Four strictly correlated electrons in a dot of 11 squares

In the continuous plane, the density ρ is constant on unit squares, listed with their lowest corners: A (1,0) 0.1, B (1,1) 0.3, C (2,1) 0.2, D (2,2) 0.4, E (0,3) 0.6, F (1,3) 0.7, G (2,3) 0.6, H (0,4) 0.5, J (0,5) 0.2, K (1,5) 0.3, L (0,6) 0.1. Pairs at distance d repel with w = 1/d. V is the least mean repulsion of any plan, a joint distribution of the 4 positions with density ρ.

Bounds on V are rounded outwards (lower ones down, upper ones up). Gaps come from the printed numbers.

With ∫rρ = (5.8, 14.1) and ∫r²ρ ≈ 68.067, the mean d² of a pair is at most (2/3)(68.067 − 232.45/4) ≈ 6.636, which would need a fixed centre of mass. As w is falling and convex in d², V ≥ 2.329.

A plan on cell centres becomes a continuous one, with the same distances, when all particles slide together across their cells. This one gives V ≤ 3.095:
probability | cells | d² | repulsion, rounded
0.1 | AFGH | 9, 10, 17, 1, 2, 5 | 0.3333 + 0.3162 + 0.2425 + 1.0000 + 0.7071 + 0.4472 = 3.0463
0.1 | BEGJ | 5, 5, 17, 4, 4, 8 | 0.4472 + 0.4472 + 0.2425 + 0.5000 + 0.5000 + 0.3536 = 2.4905
0.2 | BFGH | 4, 5, 10, 1, 2, 5 | 0.5000 + 0.4472 + 0.3162 + 1.0000 + 0.7071 + 0.4472 = 3.4177
0.1 | CEGH | 8, 4, 13, 4, 1, 5 | 0.3536 + 0.5000 + 0.2774 + 0.5000 + 1.0000 + 0.4472 = 3.0782
0.1 | CEGJ | 8, 4, 20, 4, 4, 8 | 0.3536 + 0.5000 + 0.2236 + 0.5000 + 0.5000 + 0.3536 = 2.4308
0.3 | DEFK | 5, 2, 10, 1, 5, 4 | 0.4472 + 0.7071 + 0.3162 + 1.0000 + 0.4472 + 0.5000 = 3.4177
0.1 | DFHL | 2, 8, 20, 2, 10, 4 | 0.7071 + 0.3536 + 0.2236 + 0.7071 + 0.3162 + 0.5000 = 2.8076

For a lower bound, take any plan and round each coordinate up or down at random, independently and without bias, to a mesh of spacing h. That adds a variance of h²/6 on average, so if w″ ≤ κ the repulsion rises by at most κh²/6 for each pair and axis, or 2κh² in all. Lowering 1/d to (3c² − d²)/(2c³) for d < c makes κ = 2/c³. Whatever the plan, each cell's weight goes equally to its corners, giving node occupations m. So for any potential u on the nodes, the rounded plan costs at least the mesh bound, Σmu + min(repulsion − Σu), minimized over all their configurations. For h = 1 and c = 2.3, with an optimal u rounded:
y = 0, x = 1, 2: m = 0.025, 0.025; u = 0.016, 0.03
y = 1, x = 1, 2, 3: m = 0.1, 0.15, 0.05; u = 0.256, 0.302, 0.188
y = 2, x = 1, 2, 3: m = 0.075, 0.225, 0.15; u = 0.587, 0.621, 0.448
y = 3, x = 0, 1, 2, 3: m = 0.15, 0.325, 0.425, 0.25; u = 0.578, 0.832, 0.838, 0.585
y = 4, x = 0, 1, 2, 3: m = 0.275, 0.45, 0.325, 0.15; u = 0.62, 0.854, 0.821, 0.559
y = 5, x = 0, 1, 2: m = 0.175, 0.25, 0.075; u = 0.484, 0.646, 0.592
y = 6, x = 0, 1, 2: m = 0.075, 0.15, 0.075; u = 0.224, 0.314, 0.261
y = 7, x = 0, 1: m = 0.025, 0.025; u = 0, 0.039
Rounded down, Σmu is 2.4724 and the minimum is 0.0070, with particles at (2, 1), (0, 4), (1, 4) and (3, 4).

Finer meshes, with upper bounds from sliding plans across cells of side h (the best of which stands for V in gap/V), give
h | nodes | c | mesh bound | 2κh², rounded up | V ≥ | V ≤ | gap/V | time
1 | 24 | 2.3 | 2.479 | 0.329 | 2.150 | 3.095 | 33% | 0.06 s
1/2 | 69 | 1.8 | 2.705 | 0.172 | 2.533 | 2.891 | 13% | 1 s
1/3 | 136 | 1.7 | 2.751 | 0.091 | 2.660 | 2.859 | 7.0% | 11 s

Averages over the finest plan (uncertified):
one electron in | the others' centre | nearest neighbour
A, around (1.5, 0.5) | (1.5, 3.7) | 2.6
B, around (1.5, 1.5) | (1.4, 4.1) | 2.0
C, around (2.5, 1.5) | (1.3, 3.9) | 2.0
D, around (2.5, 2.5) | (1.0, 4.1) | 1.5
E, around (0.5, 3.5) | (1.8, 3.6) | 1.5
F, around (1.5, 3.5) | (1.4, 3.6) | 1.4
G, around (2.5, 3.5) | (1.1, 3.4) | 1.6
H, around (0.5, 4.5) | (1.8, 3.0) | 1.5
J, around (0.5, 5.5) | (1.6, 3.1) | 2.0
K, around (1.5, 5.5) | (1.5, 3.0) | 2.0
L, around (0.5, 6.5) | (1.5, 3.3) | 2.6